A sum of squares for the transverse-field Ising model on a triangle

Each site has a spin ½ with Pauli matrices X, Y, Z, and a string is a product of these. Enclose the lowest eigenvalue E₀ of
  (a) H = −Z₁Z₂ − Z₁Z₃ − 4Z₂Z₃ − X₁ − 5X₂ − 5X₃
  (b) H = −3Z₁Z₂ − 3Z₁Z₃ − 3Z₂Z₃ − 2X₁ − 2X₂ − 2X₃
  (c) H = Z₁Z₂ + Z₁Z₃ + Z₂Z₃ − 5X₁ − 5X₂ − 5X₃

Bounds are rounded outwards (lower ones down, upper ones up). Unless stated otherwise, percentages come from the rounded numbers as printed.

(a) Giving each term its own lowest eigenvalue, E₀ ≥ −17. The aim is to write the energy as a constant plus squares A†A, whose means cannot be negative. H is unchanged by the site permutation (2 3). Average the ground state over the group that this generates, and write ≃ between operators that then have equal means. Then H ≃ −2Z₁Z₂ − 4Z₂Z₃ − X₁ − 10X₂. In A†A, two strings with real coefficients leave a cross term only if they commute, and a relative factor i reverses that. Take
  A₁ = 6 + Z₁Z₃ − 3Z₂Z₃ − 6X₂ − 2iZ₁Y₂ − iY₁Z₃
    A₁†A₁ = 87 + 12Z₁Z₃ − 36Z₂Z₃ − 72X₂ − 30Z₁Z₂ − 2X₁ ≃ 87 − 18Z₁Z₂ − 36Z₂Z₃ − 72X₂ − 2X₁
Let W = A₁†A₁, and compare it with the energy term by term:
operator | coefficient in W | in 9H
Z₁Z₂ | −18 | −18
Z₂Z₃ | −36 | −36
X₁ | −2 | −9
X₂ | −72 | −90
1 | 87 | 0
So 9H ≃ W − 87 − 7X₁ − 18X₂. As ⟨W⟩ ≥ 0 and no string's mean exceeds 1 in size, E₀ ≥ (−87 − 7 − 18)/9 = −112/9 ≥ −12.4445.

For an upper bound, take the state (unnormalized, with Z = 1 on ↑):
  6|↑↑↑⟩ + 3|↑↑↓⟩ + 3|↑↓↑⟩ + 4|↑↓↓⟩ + 4|↓↑↑⟩ + 3|↓↑↓⟩ + 3|↓↓↑⟩ + 6|↓↓↓⟩ on sites 1, 2 and 3, with ⟨X₁⟩ = 33/35, ⟨X₂⟩ = ⟨X₃⟩ = 6/7, ⟨Z₁Z₂⟩ = ⟨Z₁Z₃⟩ = 2/7, ⟨Z₂Z₃⟩ = 17/35
This gives ⟨H⟩ = −2/7 − 2/7 − 4·(17/35) − 33/35 − 5·(6/7) − 5·(6/7) = −421/35 ≤ −12.0285.

Hence −12.4445 ≤ E₀ ≤ −12.0285, a gap of 3.5% of the trial energy's depth below the spectrum's mean (at 0). Numerically (uncertified) E₀ ≈ −12.0745, so the lower bound has 89% of the slack.

(b) Term by term, E₀ ≥ −15. H is unchanged by the site permutations (1 2 3) and (1 2). Average the ground state over the group that these generate, and write ≃ between operators that then have equal means. Then H ≃ −9Z₁Z₂ − 6X₁. Take
  A₁ = 4 − 8X₃ − 2iY₁Z₃ − 7iZ₂Y₃
    A₁†A₁ = 133 − 64X₃ + 32Y₁Y₃ − 112Z₂Z₃ ≃ 133 − 64X₁ + 32Y₁Y₂ − 112Z₁Z₂
  A₂ = 11Z₁ − 11Z₂ − 4iY₁ + 4iY₂
    A₂†A₂ = 274 − 242Z₁Z₂ − 88X₁ − 88X₂ − 32Y₁Y₂ ≃ 274 − 242Z₁Z₂ − 176X₁ − 32Y₁Y₂
Let W = A₁†A₁ + A₂†A₂:
operator | in W | in 40H
Z₁Z₂ | −112 − 242 = −354 | −360
X₁ | −64 − 176 = −240 | −240
Y₁Y₂ | 32 − 32 = 0 | 0
1 | 133 + 274 = 407 | 0
So 40H ≃ W − 407 − 6Z₁Z₂. Thus E₀ ≥ (−407 − 6)/40 = −10.325.

For an upper bound, take the state:
  5|↑↑↑⟩ + |↑↑↓⟩ + |↑↓↑⟩ + |↑↓↓⟩ + |↓↑↑⟩ + |↓↑↓⟩ + |↓↓↑⟩ + 5|↓↓↓⟩ on sites 1, 2 and 3, with ⟨X₁⟩ = ⟨X₂⟩ = ⟨X₃⟩ = 3/7, ⟨Z₁Z₂⟩ = ⟨Z₁Z₃⟩ = ⟨Z₂Z₃⟩ = 6/7
This gives ⟨H⟩ = −3·(6/7) − 3·(6/7) − 3·(6/7) − 2·(3/7) − 2·(3/7) − 2·(3/7) = −72/7 ≤ −10.2857.

Hence −10.325 ≤ E₀ ≤ −10.2857, a gap of 0.38% of the trial energy's depth below the spectrum's mean (at 0). Numerically E₀ ≈ −10.2915, so the lower bound has 85% of the slack. Of the unrounded lower bound's slack in the ground state, in shares rounded to add up, the squares in turn hold 25%, 2%, and the leftover terms 73%.

(c) Term by term, E₀ ≥ −18. Average as before. Then H ≃ 3Z₁Z₂ − 15X₁. Take
  A₁ = 7 + Z₁Z₂ + Z₁Z₃ − 7X₁
    A₁² = 100 + 14Z₁Z₂ + 14Z₁Z₃ − 98X₁ + 2Z₂Z₃ ≃ 100 + 30Z₁Z₂ − 98X₁
Let W = A₁²:
operator | in W | in 10H
Z₁Z₂ | 30 | 30
X₁ | −98 | −150
1 | 100 | 0
So 10H ≃ W − 100 − 52X₁. Thus E₀ ≥ (−100 − 52)/10 = −76/5 = −15.2.

For an upper bound, take the state:
  4|↑↑↑⟩ + 5|↑↑↓⟩ + 5|↑↓↑⟩ + 5|↑↓↓⟩ + 5|↓↑↑⟩ + 5|↓↑↓⟩ + 5|↓↓↑⟩ + 4|↓↓↓⟩ on sites 1, 2 and 3, with ⟨X₁⟩ = ⟨X₂⟩ = ⟨X₃⟩ = 90/91, ⟨Z₁Z₂⟩ = ⟨Z₁Z₃⟩ = ⟨Z₂Z₃⟩ = −9/91
This gives ⟨H⟩ = −9/91 − 9/91 − 9/91 − 5·(90/91) − 5·(90/91) − 5·(90/91) = −1377/91 ≤ −15.1318.

Hence −15.2 ≤ E₀ ≤ −15.1318, a gap of 0.45% of the trial energy's depth below the spectrum's mean (at 0). Numerically E₀ ≈ −15.1355, so the lower bound has 95% of the slack.